13 strictly correlated dipoles in a harmonic dot

In the continuous plane, 13 dipoles have the angle-averaged density ρ of oscillator orbitals of unit length, with four internal states. By radial nodes and angular momentum, the occupations are 4 in (0, 0), 8 in (0, 1) and 1 in (0, 2). Pairs at distance d repel with w = 1/d³. V is the least mean repulsion of any plan, a joint distribution of the 13 positions with density ρ.

Bounds on V are rounded outwards (lower ones down, upper ones up), and percentages come from the printed numbers unless stated otherwise.

A first bound uses only ∫r²ρ = 4·1 + 8·2 + 1·3 = 23. As Σ_{i<j} d² = 13Σ|r_i|² − |Σr_i|², the mean d² of the 78 pairs is at most (1/6)·23 ≈ 3.833, and since w is falling and convex in d², V is at least 78 times w at that d²: V ≥ 10.3.

Upper bounds. The mean number N(r) within r is 1, 2, … at r = 0.478, 0.661, 0.800, 0.920, 1.03, 1.14, 1.24, 1.35, 1.47, 1.61, 1.77, 2.01. Cut ρ into 2600 thin annuli of equal weight, deal them into 200 equally likely configurations, optimize each one's angles and rotate it at random. Placing dipoles at N(r) = t, 1 + t, 2 + t, … for 0 < t < 1 gives V ≤ 37.539, the zigzag t, 2 − t, 2 + t, 4 − t, 4 + t, … gives 37.056, and annealing the deal gives 36.776 (9 s).

Lower bounds. Suppose w ≥ g = u(r) + u(r′) + Σ_{l≤L} K_l(r, r′) cos lθ at all radii and mutual angles θ, where each kernel K_l is positive semidefinite. Summed over all pairs and self-pairs, its term is a sum of squared multipole moments, which average at least those of ρ (zero for l > 0). So V ≥ 12∫ρu + ½∬ρρK₀ − ½Σ∫ρK_l(r, r). A semidefinite program finds g in 20 radial splines, and interval arithmetic checks it everywhere, lowering it slightly where needed. Gaps to the best plan are relative to its repulsion:
L | unknowns | V ≥ | gap | time | g at r = r′ = 1.2
0 | 210 | 10.497 | 71% | 4 s | 0.072
1 | 420 | 20.851 | 43% | 7 s | 0.201 + 0.232 cos θ
2 | 630 | 28.245 | 23% | 8 s | 0.383 + 0.560 cos θ + 0.250 cos 2θ
3 | 840 | 32.902 | 11% | 9 s | 0.596 + 0.935 cos θ + 0.543 cos 2θ + 0.222 cos 3θ
4 | 1050 | 35.260 | 4.1% | 12 s | 0.806 + 1.292 cos θ + 0.835 cos 2θ + 0.438 cos 3θ + 0.162 cos 4θ
6 | 1470 | 36.498 | 0.76% | 16 s | 1.056 + 1.708 cos θ + 1.184 cos 2θ + 0.713 cos 3θ + 0.368 cos 4θ + 0.150 cos 5θ + 0.035 cos 6θ
8 | 1890 | 36.509 | 0.73% | 21 s | 1.061 + 1.717 cos θ + 1.192 cos 2θ + 0.720 cos 3θ + 0.374 cos 4θ + 0.154 cos 5θ + 0.038 cos 6θ + 0.002 cos 7θ
12 | 2730 | 36.520 | 0.70% | 43 s | 1.058 + 1.710 cos θ + 1.183 cos 2θ + 0.714 cos 3θ + 0.371 cos 4θ + 0.153 cos 5θ + 0.039 cos 6θ + 0.003 cos 7θ + 0.001 cos 8θ + 0.003 cos 9θ + 0.004 cos 10θ + 0.003 cos 11θ
Terms of g under 0.0005 in size are left out.

So 36.520 ≤ V ≤ 36.776. What follows is uncertified. In the best plan, multipole fluctuations account for 4% of the unrounded gap (l = 0), 12% (l = 1), 11% (l = 2), 4% (l = 3), 2% (l = 4) and 2% (l = 5). The rest is any other l, w − g on the plan's pairs, and discretization.

The bound's derivative approximates the Kantorovich potential v = δV/δρ; a trap −v would balance the repulsion. The last three columns are averages over the best plan, for a dipole at r and for the count within r:
r | N(r) | ρ | v − v(2.5) | outward force | distance to nearest neighbour | count's variance
0.22 | 0.20 | 1.3 | 12.5 | −0.73 | 0.84 | 0.2
0.38 | 0.61 | 1.4 | 12.4 | 2.7 | 0.81 | 0.2
0.65 | 1.93 | 1.6 | 11.7 | 4.8 | 0.84 | 0.5
0.83 | 3.24 | 1.6 | 10.6 | 7.3 | 0.85 | 0.5
0.98 | 4.54 | 1.5 | 9.29 | 9.5 | 0.84 | 0.7
1.1 | 5.66 | 1.4 | 8.07 | 11 | 0.85 | 1.1
1.3 | 7.53 | 1.1 | 5.99 | 9.7 | 0.89 | 0.5
1.4 | 8.41 | 0.97 | 5.03 | 9.3 | 0.91 | 0.7
1.6 | 9.96 | 0.68 | 3.37 | 7.3 | 0.95 | 0.8
1.8 | 11.14 | 0.44 | 2.12 | 5.3 | 1.0 | 0.6
2.2 | 12.46 | 0.14 | 0.597 | 2.9 | 1.2 | 0.2
2.5 | 12.83 | 0.045 | 0 | 1.6 | 1.5 | 0.1

How closely the rounded series for g follow w at r = r′ = 1.2 (rounded and not yet lowered, they can slightly exceed it):
θ | w | L = 1 | L = 2 | L = 4 | L = 12
15° | 32.529 | 0.425 | 1.140 | 3.168 | 4.454
30° | 4.172 | 0.402 | 0.993 | 2.261 | 2.775
45° | 1.291 | 0.365 | 0.779 | 1.248 | 1.286
60° | 0.579 | 0.317 | 0.538 | 0.516 | 0.535
75° | 0.321 | 0.261 | 0.311 | 0.189 | 0.306
90° | 0.205 | 0.201 | 0.133 | 0.133 | 0.204
105° | 0.145 | 0.141 | 0.022 | 0.139 | 0.138
120° | 0.111 | 0.085 | −0.022 | 0.100 | 0.100
150° | 0.080 | 8×10⁻⁵ | 0.023 | 0.024 | 0.078
180° | 0.072 | −0.031 | 0.073 | 0.073 | 0.070

Each program's dual is a relaxed pair distribution. In any plan 13 + 2⟨Σ_{i<j} cos lθ⟩ is a mean square, but these distributions need to keep it nonnegative only for l ≤ L:
l | L = 1 | L = 2 | L = 4 | L = 12 | plan
1 | 0.6 | 0.1 | 0.3 | 0.5 | 1.0
2 | −137 | 1.7 | 0.4 | 0.4 | 0.9
3 | 46 | −125 | 2.1 | 0.4 | 0.8
4 | 152 | 58 | 6 | 7 | 5
5 | −40 | 24 | −79 | 5 | 5
6 | −108 | 123 | 80 | 1.9 | 5